15 bosons on Haldane's sphere at 2l = 8 with V₀, V₂ and V₄ repulsion

N = 15 bosons share the 9 orbitals of one Landau level on a sphere, a finite shell with l = 4. That is the value 2l = (2/3) N − 2 of the Read–Rezayi ν = 3/2 state. With n_m the number of pairs of angular momentum 2l − m (m even), and Haldane's pseudopotentials V_m as coefficients,
H = n₀ + n₂ + n₄.
Bound the ground-state energy E.

After allowing for any numerical error, bounds are rounded outwards (lower ones down, upper ones up), and the certificate's constant down. Gaps come from the printed numbers.

The 5 numbers n_m ≥ 0 sum to 105. Spread evenly over the pair states they give 91.00, the mean energy of all 490,314 states. The occupations 800000007 of the L_z orbitals give E ≤ 60.88. An unrestricted condensate (40 ms) gives E ≤ 63.64. The best vector in 12,346 occupation states (0.3 s) gives E ≤ 58.16. Gaps to the best upper bound are given as shares of the 32.84 gained below that mean.

Minimizing ⟨H⟩ over mean n_m, under conditions that every state obeys, bounds E from below. The rank-k density multipole has the square G_k = 15 + 2 Σ R_k(m) n_m ≥ 0, where the 6j symbol in R_k(m) = 9(−1)^m{4 4 8−m; 4 4 k} makes it a polynomial in x = (8 − m)(9 − m)/40 − 1: R₁ = x, R₂ = (120 x² + 3 x − 40)/77.
With G₁ alone, the minimum 49.54 has n₀ = 545/11 and n₆ = 610/11, where R₁ ≈ 0.800, −0.850 and G₁ = 0. Dually, with rounded multipliers, every V_m ≥ 0.5151 + 0.6061 R₁, and Σ R_k n_m ≥ −7.5, so E ≥ 105·0.5151 − 7.5·0.6061 ≥ 49.53.
With G₁, …, G₆ alone, the minimum 52.10 has n₀ ≈ 50.28, n₄ = 51/28, n₆ ≈ 40.52 and n₈ = 99/8, where R₆ ≈ 0.006, 0.360, −0.514, 1.000 and G₁ = G₃ = G₆ = 0. Dually, again with rounded multipliers, every V_m ≥ 0.6002 + 0.2485 R₁ + 0.7800 R₃ + 0.4282 R₆, so E ≥ 105·0.6002 − 7.5·1.4567 ≥ 52.09.
Each row gives the bound, and the multipole that its minimum violates most, both from unrounded n_m.
conditions | E ≥ | gap | worst multipole | time
G_k, k ≤ 1 | 49.54 | 26% | G₆ = −41 | <1 ms
G_k, k ≤ 2 | 49.54 | 26% | G₆ = −41 | <1 ms
G_k, k ≤ 3 | 49.54 | 26% | G₆ = −41 | <1 ms
G_k, k ≤ 4 | 49.54 | 26% | G₆ = −41 | <1 ms
G_k, k ≤ 5 | 49.54 | 26% | G₆ = −41 | <1 ms
G_k, k ≤ 6 | 52.10 | 18% | all ≥ 0 | <1 ms

A rounded certificate for the full linear program subtracts
0.124 G₁ + 0.39 G₃ + 0.214 G₆
from H, leaving the constant −10.92000 and pair energies ≥ 0.59980. So E ≥ 105·0.59980 − 10.92000 ≥ 52.05. The best trial state's excess of 6.11 over that sits, by unrounded values, in G₆ (54%), G₃ (38%) and n₂ (5%), with the other 3% in smaller terms. The unrounded certificate, which isn't printed, proves the stronger 52.10.

In all, 52.10 ≤ E ≤ 58.16, with the lower bound from the unrounded certificate.

The mean n_m at each optimum, and the structure factor from all the unrounded n_m (uncertified):
m | x | spread evenly | linear program | best trial
0 | 0.80 | 39.67 | 50.28 | 48.86
2 | 0.05 | 30.33 | 0 | 0.79
4 | −0.50 | 21.00 | 1.82 | 8.50
6 | −0.85 | 11.67 | 40.52 | 33.11
8 | −1.00 | 2.33 | 12.38 | 13.73
G_k/15 for k = 1, …, 8, linear program: 0, 9.12, 0, 2.44, 1.80, 0, 0.82, 5.42.
Best trial: 0.07, 8.46, 0.39, 2.58, 0.97, 1.03, 0.75, 5.19.

With the same H and other fluxes:
2l | E ≥ | E ≤
6 | 83.57 | 84.01
7 | 65.62 | 68.84
8 | 52.10 | 58.16
9 | 48.09 | 52.69
The cusp E(7) + E(9) − 2E(8) lies between −2.61 and 17.33, which leaves its sign open.